Building Bazley's bound for ¹A₁, ³T₂ and ¹T₂ in two electrons on four charges 3/2 (regular tetrahedron, R = 1.5 bohr)

Two electrons move in the continuum around fixed point charges: X(1), X(2), X(3) and X(4) form a regular tetrahedron of edge R, where R = 1.5. In atomic units Ĥ = h₁ + h₂ + 1/r₁₂, with h = −∇²/2 − (3/2)/r_X(1) − (3/2)/r_X(2) − (3/2)/r_X(3) − (3/2)/r_X(4). Energies omit the Coulomb energy among the centres, 6·(9/4)/1.5 = 9. The point group is Td, with X(1) at (0.53, 0.53, 0.53), X(2) at (−0.53, −0.53, 0.53), X(3) at (0.53, −0.53, −0.53) and X(4) at (−0.53, 0.53, −0.53). In each of the sectors ¹A₁ (totally symmetric), ³T₂ (transforming like z) and ¹T₂, the levels are E₀ ≤ E₁ ≤ …, with each multiplet counted once. Which configurations carry the lower bound on E₀?

Bounds are rounded outwards (lower ones down, upper ones up). Gaps and percentages come from the printed numbers.

The states of h below −0.88 are counted by the eigenvalues above 1 of its Birman–Schwinger kernel. Expanding that in 1540 Sturmians, with a bound on the rest, shows that eigenvalue number 30 is at most 0.943, so there are only 29: 4×a₁ + 6×t₂ + 2×e + t₁. Gaussian orbitals |i⟩ approximate those, and 2×a₁ + 2×t₂ + e more, marked °, allow for correlation. Bounds on their residuals prove h ≥ Σ eᵢ|i⟩⟨i| − 0.88(1 − P), where P projects on all 39. These are the main ones used below, with their radius about the centre of charge and their e:

orbital | √⟨r²⟩ | e
1a₁ | 0.996 | −4.840
1t₂ | 1.31 | −3.425
2a₁ | 2.17 | −2.168
2t₂ | 1.97 | −1.982
1e | 2.1 | −1.841
3t₂ | 2.8 | −1.593
3a₁ | 3.7 | −1.225
6t₂ | 4.9 | −0.941
5a₁° | 2.8 | −0.623
8t₂° | 2.8 | −0.235

Without repulsion a configuration has its bare energy, the sum of its e. A state with an electron outside P is only known to lie above −4.840 − 0.88 = −5.720, a ceiling on every bound from these orbitals. Bazley's projection restores part of the repulsion: by Cauchy–Schwarz, 1/r₁₂ is at least the operator that is (Q r₁₂ Q)⁻¹ on a set Q of configurations and 0 elsewhere, so that replacement lowers every level. A bound is set either by an eigenvalue of the matrix inside Q or by something left outside. Q starts from the lowest configuration. Each later step adds the lowest one outside if that holds the bound down, and otherwise the one that gains most at that step. The first few give a certificate: with their bare energies D on a diagonal and a rounded matrix M ≥ Q r₁₂ Q, completing squares in D + M⁻¹ − x leaves as many negative ones as there are eigenvalues below x. That is done with the exact M⁻¹ and shown rounded, without terms under 0.0005, and rounding M and x can leave it a little below the table's row for the same configurations. The conclusions use each table's last row, and not these short certificates.

¹A₁ has 6·7/2 (a₁⊗a₁) + 8·9/2 (t₂⊗t₂) + 3·4/2 (e⊗e) + 1·2/2 (t₁⊗t₁) = 64 configurations. From above, 64 correlated Gaussians give −8.7684, which leaves 0.9116 to recover from bare (1a₁)².

added to Q | its bare energy | bound set by | E₀ ≥ | recovered
(1a₁)² | −4.840 − 4.840 = −9.680 | Q's matrix | −8.910 | 84.5%
(1t₂)² | −3.425 − 3.425 = −6.850 | Q's matrix | −8.868 | 89.1%
1a₁ 2a₁ | −4.840 − 2.168 = −7.008 | Q's matrix | −8.848 | 91.3%
1t₂ 3t₂ | −3.425 − 1.593 = −5.018 | Q's matrix | −8.841 | 92.0%
1a₁ 5a₁° | −4.840 − 0.623 = −5.463 | Q's matrix | −8.835 | 92.7%
1a₁ 3a₁ | −4.840 − 1.225 = −6.065 | Q's matrix | −8.826 | 93.7%
1t₂ 8t₂° | −3.425 − 0.235 = −3.660 | Q's matrix | −8.821 | 94.2%
all 64 |  | Q's matrix | −8.796 | 97.0%

For the first three, with x = −8.849:

rows of M | rows of M⁻¹, to four decimals | diagonal of D + M⁻¹ − x
1.298  −0.368  −0.331 | 0.8501  0.1863  0.1054 | 0.0191
−0.368  1.524  0.274 | 0.1863  0.7121  −0.0610 | 2.7111
−0.331  0.274  2.186 | 0.1054  −0.0610  0.4811 | 2.3221

The quadratic form is about 2.711(v₂ + 0.069v₁ − 0.023v₃)² + 2.321(v₃ + 0.047v₁)² + 0.0011v₁². Outside Q nothing is below 1a₁ 3a₁ at −6.065, so E₀ ≥ −8.849, against the table's −8.848.

³T₂ has 6·8 (a₁⊗t₂) + 8·7/2 (t₂⊗t₂) + 8·3 (t₂⊗e) + 8·1 (t₂⊗t₁) + 3·1 (e⊗t₁) = 111 configurations. From above, 128 correlated Gaussians give −7.6286, which leaves 0.6364 to recover from bare 1a₁ 1t₂.

added to Q | its bare energy | bound set by | E₀ ≥ | recovered
1a₁ 1t₂ | −4.840 − 3.425 = −8.265 | Q's matrix | −7.689 | 90.5%
1t₂ 2a₁ | −3.425 − 2.168 = −5.593 | Q's matrix | −7.677 | 92.4%
1a₁ 3t₂ | −4.840 − 1.593 = −6.433 | Q's matrix | −7.672 | 93.2%
1t₂ 2t₂ | −3.425 − 1.982 = −5.407 | Q's matrix | −7.667 | 94.0%
1a₁ 8t₂° | −4.840 − 0.235 = −5.075 | Q's matrix | −7.664 | 94.4%
1a₁ 6t₂ | −4.840 − 0.941 = −5.781 | Q's matrix | −7.661 | 94.9%
1t₂ 5a₁° | −3.425 − 0.623 = −4.048 | Q's matrix | −7.658 | 95.4%
all 111 |  | Q's matrix | −7.637 | 98.7%

For the first three, with x = −7.673:

rows of M | rows of M⁻¹, to four decimals | diagonal of D + M⁻¹ − x
1.735  −0.312  −0.257 | 0.5967  0.0724  0.0491 | 0.0047
−0.312  2.434  0.200 | 0.0724  0.4220  −0.0233 | 2.5020
−0.257  0.200  2.827 | 0.0491  −0.0233  0.3598 | 1.5998

The quadratic form is about 2.502(v₂ + 0.029v₁ − 0.009v₃)² + 1.600(v₃ + 0.031v₁)² + 0.0010v₁². Outside Q nothing is below 1a₁ 2t₂ at −6.822, so E₀ ≥ −7.673, against the table's −7.672.

¹T₂ has 6·8 (a₁⊗t₂) + 8·9/2 (t₂⊗t₂) + 8·3 (t₂⊗e) + 8·1 (t₂⊗t₁) + 3·1 (e⊗t₁) + 1·2/2 (t₁⊗t₁) = 120 configurations. From above, 128 correlated Gaussians give −7.3629, which leaves 0.9021 to recover from bare 1a₁ 1t₂.

added to Q | its bare energy | bound set by | E₀ ≥ | recovered
1a₁ 1t₂ | −4.840 − 3.425 = −8.265 | Q's matrix | −7.502 | 84.6%
1a₁ 3t₂ | −4.840 − 1.593 = −6.433 | Q's matrix | −7.485 | 86.5%
1t₂ 2t₂ | −3.425 − 1.982 = −5.407 | Q's matrix | −7.474 | 87.7%
(1t₂)² | −3.425 − 3.425 = −6.850 | Q's matrix | −7.461 | 89.1%
1a₁ 8t₂° | −4.840 − 0.235 = −5.075 | Q's matrix | −7.452 | 90.1%
1a₁ 6t₂ | −4.840 − 0.941 = −5.781 | Q's matrix | −7.442 | 91.2%
1t₂ 1e | −3.425 − 1.841 = −5.266 | Q's matrix | −7.436 | 91.9%
all 120 |  | Q's matrix | −7.401 | 95.8%

For the first three, with x = −7.475:

rows of M | rows of M⁻¹, to four decimals | diagonal of D + M⁻¹ − x
1.310  −0.321  −0.229 | 0.7996  0.0885  0.0829 | 0.0096
−0.321  2.809  0.096 | 0.0885  0.3664  −0.0071 | 1.4084
−0.229  0.096  2.105 | 0.0829  −0.0071  0.4844 | 2.5524

The quadratic form is about 2.552(v₃ + 0.032v₁ − 0.003v₂)² + 1.408(v₂ + 0.063v₁)² + 0.0013v₁². Outside Q nothing is below (1t₂)² at −6.850, so E₀ ≥ −7.475, against the table's −7.474.

Taking out of the full Q every configuration with an orbital of one symmetry lowers the bounds by:

orbitals | ¹A₁ | ³T₂ | ¹T₂
a₁ | 0.884 (to bare (1a₁)²) | 0.628 (to bare 1a₁ 1t₂) | 0.864 (to bare 1a₁ 1t₂)
t₂ | 0.063 | 0.628 (to bare 1a₁ 1t₂) | 0.864 (to bare 1a₁ 1t₂)
e | 0.003 | 0.005 | 0.015
t₁ | under 0.001 | under 0.001 | under 0.001

The full bounds took 29 s. In the vector that attains each (uncertified), the slack comes from the projected repulsion and from replacing h by e. Those two parts reach from the unrounded bound up to that vector's own true energy, and so need not add up to the gap to the Gaussians' upper bound. That gap is also given relative to the ionization energy (the ion's ground energy, from a separate trial function, less this level's upper bound: −4.840 + 8.768 = 3.928 for ¹A₁, −4.840 + 7.628 = 2.788 for ³T₂, −4.840 + 7.362 = 2.522 for ¹T₂).

sector | leading weights | true − projected repulsion | ⟨h₁ + h₂⟩ − bare | gap
¹A₁ | (1a₁)² 0.984, (1t₂)² 0.0075, 1a₁ 2a₁ 0.0054 | 0.8695 − 0.8382 = 0.0313 | 0.0011 | 0.0276 (0.70%)
³T₂ | 1a₁ 1t₂ 0.994, 1a₁ 3t₂ 0.0019, 1t₂ 2a₁ 0.0014 | 0.6208 − 0.6137 = 0.0071 | 0.0010 | 0.0084 (0.30%)
¹T₂ | 1a₁ 1t₂ 0.969, (1t₂)² 0.013, 1a₁ 3t₂ 0.0097 | 0.8477 − 0.8043 = 0.0434 | 0.0023 | 0.0381 (1.5%)